An expectation value from energy bounds for an oscillator with a non-polynomial term on the line

(a) A particle on the line has H = −d²/dx² + V with V = 9x² − 6/(1 + x²) − 4/(1 + x²)² (ħ²/2m = 1). E₀ is its lowest energy. Enclose ⟨1/(x² + 1)²⟩₀, the average in the eigenstate of energy E₀.
(b) E₀ is its lowest energy among odd states. The rest is as in (a).

Bounds are rounded outwards (lower ones down, upper ones up). Gaps and percentages come from the rounded numbers as printed.

(a) The ground state has no node, so work among even states. Put y = 1/(1 + x²) ∈ (0, 1], so that y′ = −2xy², x² = 1/y − 1 and V = 9/y − 9 − 6y − 4y².

If H + λO ≥ e, then E₀ + λ⟨O⟩₀ ≥ e. With an upper bound on E₀, each sign of λ bounds ⟨O⟩₀ from one side. Here O = y². Take ψ = (1 − 2y/3)φ with φ = y^(15/4), so that ψ′/φ = x(19y²/3 − 15y/2). Averaging over the normalized φ², ⟨yⁿ⁺¹⟩/⟨yⁿ⟩ = 2(n + 7)/(2n + 15), so ⟨1/y⟩ = 13/12, ⟨y⟩ = 14/15, ⟨y²⟩ = 224/255, ⟨y³⟩ = 1344/1615 and ⟨y⁴⟩ = 256/323. Then
  norm = ⟨1 − 4y/3 + 4y²/9⟩ = 1 − 56/45 + 896/2295 = 67/459
  kinetic = ⟨225y/4 − 605y²/4 + 1216y³/9 − 361y⁴/9⟩ = 105/2 − 6776/51 + 28672/255 − 4864/153 = 437/1530
  potential = ⟨9/y − 21 + 10y + 8y³/3 − 16y⁴/9⟩ = 39/4 − 21 + 28/3 + 3584/1615 − 4096/2907 = −64331/58140
and E₀ ≤ (437/1530 − 64331/58140)/(67/459) = −28635/5092 < −5.623. That decimal is used below.

For real W(x), integrating ‖ψ′ + Wψ‖² by parts gives H = A†A + U, with A = d/dx + W and U = V + W′ − W². As A†A ≥ 0, H ≥ inf U, and a number lies under U if the difference can be written with no negative term.

With λ = 4, V becomes 9/y − 9 − 6y. For W = x(3 + 2y/3),
  W′ = 3 − 2y/3 + 4y²/3 and W² = 9/y − 5 − 32y/9 − 4y²/9
  U = −1 − 28y/9 + 16y²/9
  U + 85/36 = 49/36 − 28y/9 + 16y²/9 = (16/9)(y − 7/8)² ≥ 0
so H + 4O ≥ −85/36 > −2.3612. Hence ⟨O⟩₀ ≥ (−85/36 + 5.623)/4 = 29357/36000 > 0.8154.

With λ = −4, V becomes 9/y − 9 − 6y − 8y². For W = x(3 + 2y),
  W′ = 3 − 2y + 4y² and W² = 9/y + 3 − 8y − 4y²
  U = −9
so H − 4O ≥ −9. Hence ⟨O⟩₀ ≤ (−9 + 5.623)/(−4) = 3377/4000 < 0.8443.

So 0.8154 ≤ ⟨1/(x² + 1)²⟩₀ ≤ 0.8443, a gap of 16% of the observable's standard deviation (0.178). Numerically (uncertified) ⟨1/(x² + 1)²⟩₀ ≈ 0.83364. On the same scale the lower bound misses it by 10%, and the upper by 6.0%.

(b) Writing ψ = xf(|x|) makes f a radial function in 3 dimensions, with ∇²f = f″ + 2f′/x and weight x². Below, x stands for |x|.

Take f = (1 − 2y/3)φ with φ = y⁴, so that f′/φ = x(20y²/3 − 8y). Averaging over the normalized φ², ⟨yⁿ⁺¹⟩/⟨yⁿ⟩ = (2n + 13)/(2(n + 8)), so ⟨1/y⟩ = 14/11, ⟨y⟩ = 13/16, ⟨y²⟩ = 65/96, ⟨y³⟩ = 221/384 and ⟨y⁴⟩ = 4199/8448. Then
  norm = ⟨1 − 4y/3 + 4y²/9⟩ = 1 − 13/12 + 65/216 = 47/216
  kinetic = ⟨64y − 512y²/3 + 1360y³/9 − 400y⁴/9⟩ = 52 − 1040/9 + 18785/216 − 104975/4752 = 2093/1584
  potential = ⟨9/y − 21 + 10y + 8y³/3 − 16y⁴/9⟩ = 126/11 − 21 + 65/8 + 221/144 − 4199/4752 = −457/594
and E₀ ≤ (2093/1584 − 457/594)/(47/216) = 2623/1034 < 2.54. That decimal is used below.

For real W(x), integrating ‖f′ + Wf‖² by parts gives H = A†A + U, with A = d/dx + W and U = V + div W − W², where div W = W′ + 2W/x.

With λ = 4, V becomes 9/y − 9 − 6y. For W = x(3 + 27y/40 − 9y²/80),
  div W = 9 + 27y/40 + 117y²/80 − 9y³/20 and W² = 9/y − 99/20 − 6831y/1600 + 27y²/400 + 1053y³/6400 − 81y⁴/6400
  U = 99/20 − 1689y/1600 + 279y²/200 − 3933y³/6400 + 81y⁴/6400
  U − 703/150 = (y − 2/3)²[(1 − y)(117/200 − 81y/6400) + 3/400] ≥ 0
so H + 4O ≥ 703/150 > 4.686. Hence ⟨O⟩₀ ≥ (703/150 − 2.54)/4 = 161/300 > 0.536.

With λ = −9, V becomes 9/y − 9 − 6y − 13y². For W = 6xy,
  div W = 6y + 12y² and W² = 36y − 36y²
  U = 9/y − 9 − 36y + 35y²
  y(U + 35/8) = 9 − 37y/8 − 36y² + 35y³ = (y − 3/4)²(743/48 + 35y) + (49/48)(y − 15/28)² ≥ 0
so H − 9O ≥ −35/8 = −4.375. Hence ⟨O⟩₀ ≤ (−35/8 − 2.54)/(−9) = 461/600 < 0.769.

So 0.536 ≤ ⟨1/(x² + 1)²⟩₀ ≤ 0.769, a gap of 111% of the observable's standard deviation (0.210). Numerically (uncertified) ⟨1/(x² + 1)²⟩₀ ≈ 0.5783. On the same scale the lower bound misses it by 20%, and the upper by 91%.